Temple's bound with a proved gap for a 12-site piece of the triangular lattice in the Hubbard model

The sites, with one orbital each, lie on a triangular grid:

               1   2
 3   4   5   6   7   8
   9      10  11      12

The 18 nearest-neighbour bonds are 1–2, 3–4–5–6–7–8, 10–11, 1–6, 1–7, 2–7, 2–8, 3–9, 4–9, 5–10, 6–10, 6–11, 7–11 and 8–12. The Hamiltonian is H = −t Σ hᵢⱼ + U Σ nᵢ↑nᵢ↓, where hᵢⱼ = Σσ (c†ᵢσ cⱼσ + h.c.) hops along a bond. Here t = 1 and U = 3, so energies are in units of t.

With four electrons and total spin 0, this finite lattice model has 1,716 multiplets, with energies E₀ ≤ E₁ ≤ …. We bound E₀ from both sides, using only products of the Hamiltonian with vectors.

Bounds are rounded outwards: lower ones (including Temple's ρ) down, and upper ones (the mean energies) up. Differences and percentages come from the printed numbers.

Temple's inequality says that a state with mean energy m and variance σ² gives E₀ ≥ m − σ²/(ρ − m), provided that m < ρ ≤ E₁. It follows from ⟨(H − E₀)(H − ρ)⟩ ≥ 0. A Ritz value for E₁ is an upper bound, so it can't serve as ρ. But the repulsion is positive, so no level Eⱼ falls as U grows, and at U = 0 all are known. The one-electron levels are −3.5827, −2.3079, −1.8717, −0.7735, −0.3126, 0.3535, 0.6956, 1, 1.1536, 1.6893, 1.8814 and 2.0750. Listing their occupations from the lowest up, the free singlets begin:

level | occupations | energy
E₀ | 22 | −11.7812
E₁ | 211 | −11.3450
E₂ | 202 | −10.9088
E₃ | 2101 | −10.2468
E₄ | 121 | −10.0702
E₅ | 2011 | −9.8106

The free E₁ gives ρ = −11.346, but at U = 3 the best trial state has m = −10.974715, which is above it. So start from E₃ ≥ −10.247 and raise U in steps, with the start and the steps planned from the numerical low spectrum up to the final U. Eⱼ ≥ x means that at most j levels lie below x, so finding i of them in a window under x leaves at most j − i below the window, there and at all larger U. Residuals verify each value to 10⁻⁴ (0.02 s in all, without the planning).

U | known | eigenvalues found below that | conclusion
2 | E₃ ≥ −10.247 | −10.2551 | E₂ ≥ −10.256
3 | E₂ ≥ −10.256 | −10.3375 | E₁ ≥ −10.338

So ρ = −10.338 is valid at U = 3, whereas such a chain from E₂ is estimated to end near −10.93. The trial states are Lanczos vectors grown from the free ground singlet, which has Σ⟨nᵢ↑nᵢ↓⟩ = 0.0221 + 0.0291 + 2×0.0197 + 0.0602 + 0.0408 + 0.0608 + 0.0771 + 0.0169 + 0.0234 + 0.0161 + 0.0003 = 0.3862, and so m ≈ −11.7812 + 3×0.3862. The tridiagonal matrix begins with −10.62, −1.46, −1.10, 2.07, −1.17 on its diagonal and 1.63, 2.92, 6.69, 5.96 beside it. Lehmann's bound is Temple's for the vector of the same Krylov space that makes it highest. Widths are shares of the 0.353 that m gains in all.

Lanczos steps | m ≥ E₀ | σ² | ρ − m | Temple | width | Lehmann | width
0 | −10.622 | 2.65 | 0.284 | −20.0 | 2657% | −20.0 | 2657%
1 | −10.902 | 0.246 | 0.564 | −11.34 | 124% | −11.31 | 116%
2 | −10.930 | 0.136 | 0.592 | −11.16 | 65% | −11.08 | 42%
3 | −10.946 | 0.0737 | 0.608 | −11.07 | 35% | −11.008 | 18%
4 | −10.9605 | 0.0484 | 0.6225 | −11.039 | 22% | −10.990 | 8.4%
6 | −10.9724 | 0.0113 | 0.6344 | −10.991 | 5.3% | −10.9793 | 2.0%
8 | −10.97427 | 0.00163 | 0.63627 | −10.9769 | 0.75% | −10.9756 | 0.38%
10 | −10.974587 | 0.000367 | 0.636587 | −10.97517 | 0.17% | −10.97485 | 0.075%
12 | −10.974668 | 0.000126 | 0.636668 | −10.97487 | 0.057% | −10.974733 | 0.018%
15 | −10.97470871 | 0.00003011 | 0.63670871 | −10.974757 | 0.014% | −10.974716 | 0.0021%
20 | −10.974715 | 0.00000026 | 0.636715 | −10.974716 | 0.00028% | −10.974716 | 0.00028%

Taking E₀ ≈ −10.974715, after two steps the upper bound is off by 0.045 and Temple's by 0.19. The inequality allows the admixed states to sit at ρ, 0.637 above E₀, while their typical excitation energy σ²/(m − E₀) is 0.136/0.045 ≈ 3.0. Temple's result is −10.974716 ≤ E₀ ≤ −10.974715. This singlet is nondegenerate, with the next at least 0.636715 higher.